Stability against breakup of charges (−1, +3, −1, −2) of masses (1.5, 1, 1, 1) in a plane

Four point charges move in a continuous plane, with H = Σ pᵢ²/2mᵢ + Σᵢ<ⱼ qᵢqⱼ/rᵢⱼ and ħ = 1. Particles 1 to 4 have charges −1, +3, −1, −2 and masses 1.5, 1, 1, 1. E is the bottom of the spectrum, at zero total momentum. Labels such as 12 name groups of particles. Is there a bound state, and by how much?

All bounds are rounded outwards (lower ones down, upper ones up). Percentages come from the printed numbers and, except the first trial function's, are rounded down.

By the HVZ theorem the continuum starts at the lowest breakup into two fragments. A trial energy proves binding only against lower bounds on those. A fragment with no attraction counts as 0, and a pair with attraction −g/r and ν = 1/mᵢ + 1/mⱼ has −2g²/ν. Triples are bounded below by a verified local energy (Barta) or by their pairs. Upper bounds come from Gaussians or from their own breakups. Rounded outwards:
12: g = 3, ν = 5/3, energy −10.8
23: g = 3, ν = 2, energy −9
24: g = 6, ν = 2, energy −36
123: [−16.861, −16.814], at least 55% below its pair 12
124: [−38.773, −38.596], at least 7.2% below its pair 24
234: [−38.027, −37.851], at least 5.1% below its pair 24

The breakups are:
fragments | their charges | energy
124 + 3 | 0, −1 | [−38.773, −38.596]
234 + 1 | 0, −1 | [−38.027, −37.851]
13 + 24 | −2, +1 | −36
123 + 4 | +1, −2 | [−16.861, −16.814]
12 + 34 | +2, −3 | −10.8
14 + 23 | −3, +2 | −9
134 + 2 | −4, +3 | 0
The lowest is 124 + 3.

A first trial function is exp(−Σ aᵢⱼrᵢⱼ²), with a₁₂ = 0.74, a₂₃ = 0.024, a₂₄ = 14 and the rest zero. Its kinetic energy is Σaν ≈ (0.74 × 5/3 + 0.024 × 2 + 14 × 2) ≈ 29.3. Each ⟨1/r⟩ is √(2π/Ω), where Ω is the pair's resistance in a network of conductances aᵢⱼ: Ω₁₂ = 1.351, Ω₁₃ = 43.02, Ω₁₄ = 1.423, Ω₂₃ = 41.67, Ω₂₄ = 0.07143, Ω₃₄ = 41.74. The potential energy is −3 × 2.157 + 0.3822 + 2 × 2.101 − 3 × 0.3883 − 6 × 9.379 + 2 × 0.3880 ≈ −58.5. The total, about −29.2, is 25% short of −38.773.

Sums of such Gaussians, with every aᵢⱼ locally optimized as a random search adds terms, under a growing cap on their widths, give in ball arithmetic the upper bounds U. Margins are relative, and rounded down.
Gaussians | U | margin below −38.773 | below −38.596 (no proof) | seconds
1 | −29.6 | −23.7% | −23.4% | 0.08
3 | −36.8 | −5.09% | −4.66% | 0.3
8 | −38.2 | −1.48% | −1.03% | 0.7
20 | −38.568 | −0.529% | −0.0726% | 1.6
60 | −38.686 | −0.225% | 0.233% | 3.2
200 | −38.709 | −0.166% | 0.292% | 13

The best U is 0.11 below the fragments' own upper bound, but two upper bounds prove nothing. Binding stays unproved until 124 + 3 can be shown to lie above −38.709. A separate splitting of H into triples gives E ≥ −39.66, so the binding energy is at most 1.07.

In the last trial state (⟨1/r⟩ is rounded so as to raise the energy, and ⟨r⟩ is uncertified):
pairs | qᵢqⱼ | ⟨1/r⟩ | ⟨r⟩ | ⟨r⟩ of the pair alone
12 | −3 | 4.3369 | 0.520 | 0.278
13 | +1 | 1.1314 | 1.65 | –
14 | +2 | 3.4080 | 0.543 | –
23 | −3 | 1.7853 | 1.50 | 0.333
24 | −6 | 11.684 | 0.173 | 0.167
34 | +2 | 1.5524 | 1.51 | –